Boundary terms in a cluster bound for the extended Hubbard model of poly(o-phenylene ethynylene)

An infinite chain of C8H4 units is modelled by one π orbital on each of the sites A, B, C, D, E, F, G, L (carbon). Each cell's bonds, with the far end's cell offset in brackets, are of six types:
  α: G–L, with t = 3
  β: A–B, with t = 2.4
  γ: A–F, B–C, with t = 2.4
  δ: C–D, E–F, with t = 2.4
  ζ: D–E, with t = 2.4
  θ: B–G, L–A(1), with t = 2.2
Coordination numbers are 3 for A and B, and 2 for C, D, E, F, G and L.

  H = Σ_bonds [−t T_ij + V q_i q_j] + Σ_sites (U/2) q_i²,

with T_ij = Σ_σ (c†_iσ c_jσ + h.c.) and q_i = n_i − 1. Here V = 1.5 and U = 6. Energies are in eV. There is n = 1 electron per site, and e is the ground-state energy per site.

Take the clusters I = B0 C0 D0 E0 G0 L0 and II = A0 B0 C0 D0 E0 F0, with sites numbered 1 to 6 in that order. Sites are named by position, so B1 is site B of cell 1. Which equalities between the means of equivalent operators raise their lower bound on e most, starting from equal weights?

Bounds are rounded outwards (lower ones down, upper ones up). Gaps and percentages come from the printed numbers.

Averaging a ground state over the lattice's symmetries keeps its energy and gives equivalent terms equal means. The equivalent sites are A ~ B, C ~ F, D ~ E and G ~ L. So if a cluster operator h has the same total coefficient, for each type of term, as one cell of H, then 8e = ⟨h⟩, which is at least the lowest level λ of h over all sectors of particle number and Sᶻ. Particle–hole symmetry makes a chemical potential unnecessary. A cluster's means refer to the lowest state of h, or to a mixture if there are several. Cluster I has the bonds α 56, γ 12, δ 23, ζ 34, θ 15. Cluster II has the bonds β 12, γ 16 23, δ 34 56, ζ 45. Equal weights on all their symmetric copies give
  h on I = −3 T_56 − 2.4(T_12 + T_23) − 1.6 T_34 − 4.4 T_15 + 3(q_1² + q_2² + q_5² + q_6²) + 2(q_3² + q_4²) + 1.5(q_1 q_2 + q_2 q_3 + q_5 q_6) + q_3 q_4 + 3 q_1 q_5,
  h on II = −2.4 T_12 − 1.2(T_16 + T_23 + T_34 + T_56) − 0.8 T_45 + 1.5(q_1² + q_2² + q_3² + q_6²) + (q_4² + q_5²) + 1.5 q_1 q_2 + 0.75(q_1 q_6 + q_2 q_3 + q_3 q_4 + q_5 q_6) + 0.5 q_4 q_5,
and, adding the two λ, e ≥ −2.8079. The largest sector has 400 states. Some of the means that should agree are (uncertified)
  q_1² in I 0.413, q_1² in II 0.442;
  q_2² in I 0.345, q_3² in II 0.373;
  q_3² in I 0.375, q_4² in I 0.228, q_4² in II 0.386;
  q_5² in I 0.431, q_6² in I 0.235;
  T_12 in I 1.007, T_16 in II 0.752;
  q_1 q_2 in I −0.125, q_1 q_6 in II −0.091;
  T_23 in I 1.278, T_34 in II 1.661;
  q_2 q_3 in I −0.186, q_3 q_4 in II −0.277;
  T_34 in I 1.311, T_45 in II 0.831;
  q_3 q_4 in I −0.174, q_4 q_5 in II −0.102.

Upper bounds come from trial states. Uncorrelated sites, filled at random so as to minimize just the on-site terms, have energy 0. A Hartree–Fock state with no appreciable local spins and about equal densities on equivalent sites gives e ≤ −2.1804. Matrix-product states of bond dimension 16, 40 and 100 give e ≤ −2.2997, −2.3327 and −2.3355. A gap is the distance from a lower bound to −2.3355, relative to the energy 2.3355 gained over the uncorrelated sites.

If operators O₁ and O₂ are equivalent in the lattice, a multiple of O₁ − O₂ may be added to h, and the best one forces ⟨O₁⟩ = ⟨O₂⟩. Below, operators are averaged over the permutations generated by (1 2)(3 6)(4 5) in II. We write S_i for the spin at i and Y_ij = Σ_σ (c†_iσ c_jσ + h.c.)(n_i,−σ − n_j,−σ)². For the five types of operator whose means disagree most, among simple ones on up to three orbitals, imposing just the most violated relation gives
  Y_34 in I − Y_45 in II, with mean 0.576: e ≥ −2.7918;
  T_34 in I − T_45 in II, with mean 0.480: e ≥ −2.7968;
  Y_34 in II − Y_23 in I, with mean 0.442: e ≥ −2.7957;
  q_4² T_56 in II − q_4² T_23 in I, with mean 0.414: e ≥ −2.7775;
  T_34 in II − T_23 in I, with mean 0.383: e ≥ −2.7939.
Each step below makes such trials and keeps the best, reoptimizing all coefficients. An arrow is a translation, and ~ another symmetry.
step | O₁ | O₂ | their sites | ⟨O₁⟩, ⟨O₂⟩ before | both after | lower bound | its rise as a share of the starting gap
1 | q_4² T_56 in II | q_4² T_23 in I | D0 E0 F0 ~ E0 C0 D0 | 0.623, 0.209 | 0.396 | −2.7775 | 6.4%
2 | T_34 in I | T_45 in II | D0 E0 → D0 E0 | 1.437, 0.815 | 1.213 | −2.7563 | 4.5%
3 | q_5² in I | q_6² in I | G0 ~ L0 | 0.435, 0.263 | 0.399 | −2.7280 | 6.0%
4 | T_14 in II | T_14 in I | A0 D0 ~ B0 E0 | −0.424, −0.774 | −0.500 | −2.7074 | 4.4%
5 | q_1² T_56 in II | q_1² T_23 in I | A0 E0 F0 ~ B0 C0 D0 | 0.600, 0.514 | 0.557 | −2.7051 | 0.5%
6 | q_3² in I | q_4² in I | D0 ~ E0 | 0.381, 0.310 | 0.353 | −2.7006 | 1.0%
7 | S_4·S_5 in II | S_3·S_4 in I | D0 E0 → D0 E0 | −0.201, −0.267 | −0.218 | −2.6982 | 0.5%
8 | q_2² in I | q_3² in II | C0 → C0 | 0.376, 0.345 | 0.362 | −2.6972 | 0.2%
9 | q_2 T_13 in I | q_3 T_24 in II | C0 B0 D0 → C0 B0 D0 | −0.260, −0.281 | −0.270 | −2.6968 | 0.1%

At step 3 the largest mismatch, 0.302 between T_14 in II and T_14 in I, would have gained 0.0062, against 0.0283 for the one kept. Steps 1, 4, 5, 7 and 9 bring in operators that h did not contain. Rounded to three decimals, the final certificate adds to h
  0.634(q_4² T_56 in II − q_4² T_23 in I) + 0.446(T_34 in I − T_45 in II) + 2.808(q_5² in I − q_6² in I) + 0.835(T_14 in II − T_14 in I) + 0.573(q_1² T_56 in II − q_1² T_23 in I) + 0.899(q_3² in I − q_4² in I) + 0.473(S_4·S_5 in II − S_3·S_4 in I) + 0.699(q_2² in I − q_3² in II) + 0.325(q_2 T_13 in I − q_3 T_24 in II).
With 0, 1, 2, … electrons the lowest levels are about 25.20, 10.82, −0.02, −7.15, −12.27, −12.596, −12.596, −12.596, −12.27, −7.15, −0.02, 10.82, 25.20 on I; 12.30, 5.73, 0.93, −2.73, −5.95, −7.81, −8.979, −7.81, −5.95, −2.73, 0.93, 5.73, 12.30 on II. The proved minima give e ≥ [−12.5962 − 8.9787]/8 ≥ −2.6969. A separate certificate, not shown, has less rounded coefficients, and its own minima over all particle numbers give −2.6968.

Optimizing the weights of H's terms imposes 11 relations and gives −2.7074. Whole families, with P_ij = c†_i↑ c†_i↓ c_j↓ c_j↑ + h.c., X_ij = Σ_σ (c†_iσ c_jσ + h.c.)(n_i,−σ − ½), S_ij = ½ c†_i σ c_j + h.c. (σ being the Pauli matrices) and R_kij = c†_k↑ c†_k↓ (c_i↓ c_j↑ + c_j↓ c_i↑) + h.c., add to that:
family | more relations | lower bound | share of that gap closed
+ T_ij | 1 | −2.6968 | 2.9%
+ Y_ij | 4 | −2.7007 | 1.8%
+ q_k² T_ij | 8 | −2.7014 | 1.6%
+ S_k·S_ij | 4 | −2.7023 | 1.4%
+ S_i·S_j | 6 | −2.7028 | 1.2%
+ q_k² S_i·S_j | 12 | −2.7032 | 1.1%
+ R_kij | 4 | −2.7041 | 0.9%
+ q_k T_ij | 4 | −2.7051 | 0.6%
+ P_ij | 6 | −2.7059 | 0.4%
+ q_i q_j | 3 | −2.7060 | 0.4%
+ X_ij | 4 | −2.7070 | 0.1%
+ q_i² q_j² | 6 | −2.7072 | 0.1%
+ the families on up to two orbitals together | 30 | −2.6919 | 4.2%
+ the families on up to three orbitals together | 62 | −2.6909 | 4.4%
The first eight families' largest mismatches at the optimized weights are T_14 in II −0.484 against T_14 in I −0.685; Y_14 in II −0.272 against Y_14 in I −0.414; q_4² T_25 in II −0.185 against q_3² T_14 in I −0.265; S_4·S_13 in I 0.215 against S_4·S_15 in II 0.138; S_1·S_4 in II −0.051 against S_1·S_4 in I −0.098; q_3² S_2·S_5 in II −0.013 against q_2² S_1·S_4 in I −0.030; R_415 in II −0.120 against R_413 in I −0.172; q_4 T_13 in I 0.161 against q_4 T_15 in II 0.120.
The last row took 11 s from a warm start, and the nine chosen relations reach 95% of its gain over their starting point.

The gap 0.3554 of the best bound splits among the terms of H by the difference of their uncertified means:
term | coefficient per site | mean in the bound | in the best trial state | part of the gap
q_i² on A and B | 0.75 | 0.4186 | 0.3947 | −0.0179
q_i² on C and F | 0.75 | 0.3641 | 0.3727 | 0.0065
q_i² on G and L | 0.75 | 0.3981 | 0.3635 | −0.0260
T_ij on α bonds | −0.375 | 1.1512 | 1.6904 | −0.2022
q_i q_j on α bonds | 0.1875 | −0.1640 | −0.2762 | −0.0210
T_ij on β bonds | −0.3 | 1.5648 | 1.1399 | 0.1275
q_i q_j on β bonds | 0.1875 | −0.2787 | −0.1515 | 0.0239
T_ij on γ bonds | −0.6 | 1.0368 | 1.2092 | −0.1034
q_i q_j on γ bonds | 0.375 | −0.1356 | −0.1644 | −0.0108
T_ij on δ bonds | −0.6 | 1.3463 | 1.2776 | 0.0412
T_ij on θ bonds | −0.55 | 1.4985 | 0.6473 | 0.4682
q_i q_j on θ bonds | 0.375 | −0.2483 | −0.0695 | 0.0671
Four smaller terms, not listed, make up 0.0024. These approximate parts add up to 0.3555.

Result: −2.6909 ≤ e ≤ −2.3355 eV, a gap of 15%. The lower bound comes from adding the families on up to three orbitals together, by a separate certificate that is not shown. The best mean-field energy found, −2.1804, is too high by 0.1551 to 0.5105.